Density-matrix bounds for HBeOH and HNO at infinite separation

A is HBeOH. The model geometry is linear, with these bond lengths in Å: Be–O 1.39; Be–H1 1.33; O–H2 0.95. H_A is its Coulomb Hamiltonian in the natural orbitals of a ¹A₁ CASSCF(6,6)/cc-pVDZ solution (C2v labels), with 4 inner orbitals (4 a₁) kept full. It is counted from the determinant with occupations |222000⟩, at −90.7145 hartree.
1 (a₁): σ(Be–H1); H1 1s 69%, Be 2s 24%
2 (b₁), 3 (b₂): O 2pπ
4 (b₁), 5 (b₂): partly outer O pπ
6 (a₁): σ*(Be–H1); Be 2s 46%, H1 1s 29%

B is singlet nitroxyl (HNO). The model geometry, chosen for the singlet, is Cs, with these bond lengths in Å: N–O 1.19; N–H 1.07. Angle: H–N–O 109°. H_B is its Coulomb Hamiltonian in the natural orbitals of a ¹A′ CASSCF(4,4)/cc-pVTZ solution (Cs labels), with 6 inner orbitals (6 a′) kept full. It is counted from the determinant with occupations |2200⟩, at −129.8354 hartree.
7 (a′): σ(N–H); N 2p 55%, H 1s 38%
8 (a″): π(N–O); O 2p 56%, N 2p 43%
9 (a″): π*(N–O); N 2p 56%, O 2p 43%
10 (a′): σ*(N–H); H 1s 55%, N 2p 28%

E is the lowest energy, in millihartree (mEh), of H = H_A + H_B with 10 electrons, in any spin and shared in any way between these fixed orbitals. This finite model is defined by its integrals in double precision, and its lower bounds say nothing about the continuum. Does a lower bound for the whole equal the sum of those for the parts?

Energy bounds are rounded outwards (lower ones down, upper ones up). The gaps and percentages that follow come from the printed numbers.

⟨H⟩ is linear in the one- and two-electron density matrices (the moments), so its minimum under conditions that every state obeys is a lower bound, here certified in interval arithmetic. The minimizing moments are called the optimum. With annihilators a, occupations n = a†a and their total N, ⟨Y†Y⟩ ≥ 0 for any linear combination Y of monomials aa (D), a†a† (Q) or a†a (G). For aaa (T1) or a†aa (T2), the three-electron terms cancel in ⟨Y†Y + YY†⟩ ≥ 0. T2′ is ⟨Y†Y + CC†⟩ ≥ 0, where C is of type a†aa and Y adds single annihilators to it.

With 6 electrons, A's lowest singlet has the leading weights |222000⟩ 0.970, |022002⟩ 0.0097, |211110⟩ 0.0093, |202200⟩ 0.0053. With 4 electrons, B's lowest singlet has the leading weights |2200⟩ 0.932, |2020⟩ 0.053, |0202⟩ 0.012, |1111⟩ 0.0021. H conserves N_A, the number of electrons on A, so each part can be bounded alone at each charge, by DQG from below and full CI from above.
N_A | charges | spins of the trial states | E_A in | E_B in | sum in
4 | HBeOH²⁺ + HNO²⁻ | 1, 0 | [1071.1, 1079.3] | [873.0, 873.1] | [1944.1, 1952.4]
5 | HBeOH⁺ + HNO⁻ | 1/2, 1/2 | [383.2, 385.5] | [119.3, 120.6] | [502.5, 506.1]
6 | HBeOH + HNO | 0, 0 | [−61.872, −60.943] | [−76.308, −74.255] | [−138.180, −135.198]
7 | HBeOH⁻ + HNO⁺ | 1/2, 1/2 | [513.6, 515.0] | [545.7, 546.9] | [1059.3, 1061.9]
8 | HBeOH²⁻ + HNO²⁺ | 1, 1 | [1566.2, 1574.4] | [1706.3, 1706.4] | [3272.5, 3280.8]
By the same method, the other splits lie above 4724. So −138.180 ≤ E ≤ −135.198, and this model's lowest split is HBeOH + HNO. T1 and T2′ on each part raise the lower bound to −135.350. The trial energy of HBeOH⁺ + HNO⁻ is 641.298 mEh higher. This transfer energy is not the real species', since the orbitals were optimized for HBeOH + HNO, and favour those charges. The correlation energy, −E, is thus 135.198 mEh.

Now bound all 10 orbitals together, with spin-averaged moments and only ⟨X(N − 10)⟩ = 0 for X = 1 or a†a. The integer cuts are ⟨(N_A − j)(N_A − j − 1)⟩ ≥ 0 for whole j, which hold since no integer lies between j and j + 1. Gaps are to the numerically exact trial energy, −135.198. The last four columns are rounded, uncertified moments of each optimum.
conditions | E ≥ | gap over correlation energy | seconds | ⟨N_A⟩ | its variance | ⟨H_A⟩ | ⟨H_B⟩
DQ | −3557 | 2531% | 0.1 | 6.000 | −12.000 | −1669.6 | −1886.9
DQ, and variance ≥ 0 | −473 | 250% | 0.1 | 6.000 | 0.000 | −221.4 | −250.7
DQG | −138.47 | 2.4% | 0.3 | 5.998 | 0.000 | −61.8 | −76.6
DQG+T1 | −135.893 | 0.51% | 0.6 | 6.000 | 0.000 | −61.5 | −74.4
DQG, plus T1 and T2′ on each part | −135.359 | 0.12% | 0.7 | 6.000 | 0.000 | −61.1 | −74.3
DQG+T1+T2′ | −135.351 | 0.11% | 3.0 | 6.000 | 0.000 | −61.1 | −74.3
DQG and integer cuts | −138.28 | 2.3% | 0.3 | 6.000 | 0.000 | −61.9 | −76.4
DQG+T1+T2′ and integer cuts | −135.350 | 0.11% | 3.3 | 6.000 | 0.000 | −61.1 | −74.3

DQ allows a negative variance, which G forbids with Y = N_A − 6.000. Variance ≥ 0 alone brings 90% of G's gain. DQG on the whole is 0.29 mEh (0.21% of the correlation energy) below DQG on the parts. Its occupations are 1.98, 1.98, 1.98, 0.02, 0.02, 0.02, 1.97, 1.89, 0.11, 0.03, against 1.98, 1.98, 1.98, 0.02, 0.02, 0.02, 1.97, 1.89, 0.11, 0.03 in Ψ, the product of the two trial states, each averaged over its spin. The line through A's lower bounds at 5 and 6 electrons passes under those at every other charge, shown or not, so H_A ≥ 383.2 − 445.072(N_A − 5). At ⟨N_A⟩ − 5 = 0.9978 that asks for −60.9, and the optimum's −61.8 breaks it. The line through B's lower bounds at 4 and 5 electrons passes under those at every other charge, shown or not, so H_B ≥ −76.308 + 195.608(N_B − 4). At ⟨N_B⟩ − 4 = 0.0022 that asks for −75.9, and the optimum's −76.6 breaks it.

With the integer cuts, the DQG optimum violates T1 across the two parts, for example on orbitals 4 [A: partly outer O pπ], 8 [B: π(N–O)] and 9 [B: π*(N–O)]. Take Y₁ = a₉↓a₉↑a₄↑ and Y₂ = a₈↓a₈↑a₄↑ (braces are anticommutators).
rounded mean of | Ψ | DQG
{Y₁†, Y₁} = n₄↑n₉↑n₉↓ + (1−n₄↑)(1−n₉↑)(1−n₉↓) = 1 − n₄↑ − n₉↑ − n₉↓ + n₄↑n₉↑ + n₄↑n₉↓ + n₉↑n₉↓ | 0.935 | 0.954
{Y₂†, Y₂} = n₄↑n₈↑n₈↓ + (1−n₄↑)(1−n₈↑)(1−n₈↓) | 0.063 | 0.044
{Y₁†, Y₂} = [n₄↑ + (1−n₄↑)]a†₉↑a†₉↓a₈↓a₈↑ = a†₉↑a†₉↓a₈↓a₈↑ | −0.226 | −0.228
In the last column the cross term's size exceeds the Cauchy–Schwarz limit √(0.954×0.044) = 0.205. For Y = Y₁ + 4Y₂, ⟨Y†Y + YY†⟩ = 0.954 + 16×0.044 − 8×0.228 = −0.166, against 0.135 in Ψ. Adding this 2×2 block gains next to nothing.

With the integer cuts, the DQG optimum violates T2 across the two parts, for example on orbitals 1 [A: σ(Be–H1)], 8 [B: π(N–O)] and 9 [B: π*(N–O)]. Take Y₁ = a†₁↓a₉↓a₉↑ and Y₂ = a†₁↓a₈↓a₈↑.
rounded mean of | Ψ | DQG
{Y₁†, Y₁} = (1−n₁↓)n₉↑n₉↓ + n₁↓(1−n₉↑)(1−n₉↓) = n₁↓ − n₁↓n₉↑ − n₁↓n₉↓ + n₉↑n₉↓ | 0.935 | 0.953
{Y₂†, Y₂} = (1−n₁↓)n₈↑n₈↓ + n₁↓(1−n₈↑)(1−n₈↓) | 0.063 | 0.045
{Y₁†, Y₂} = [(1−n₁↓) + n₁↓]a†₉↑a†₉↓a₈↓a₈↑ = a†₉↑a†₉↓a₈↓a₈↑ | −0.226 | −0.228
In the last column the cross term's size exceeds the Cauchy–Schwarz limit √(0.953×0.045) = 0.207. For Y = Y₁ + 4Y₂, ⟨Y†Y + YY†⟩ = 0.953 + 16×0.045 − 8×0.228 = −0.151, against 0.135 in Ψ. Adding this 2×2 block gains next to nothing.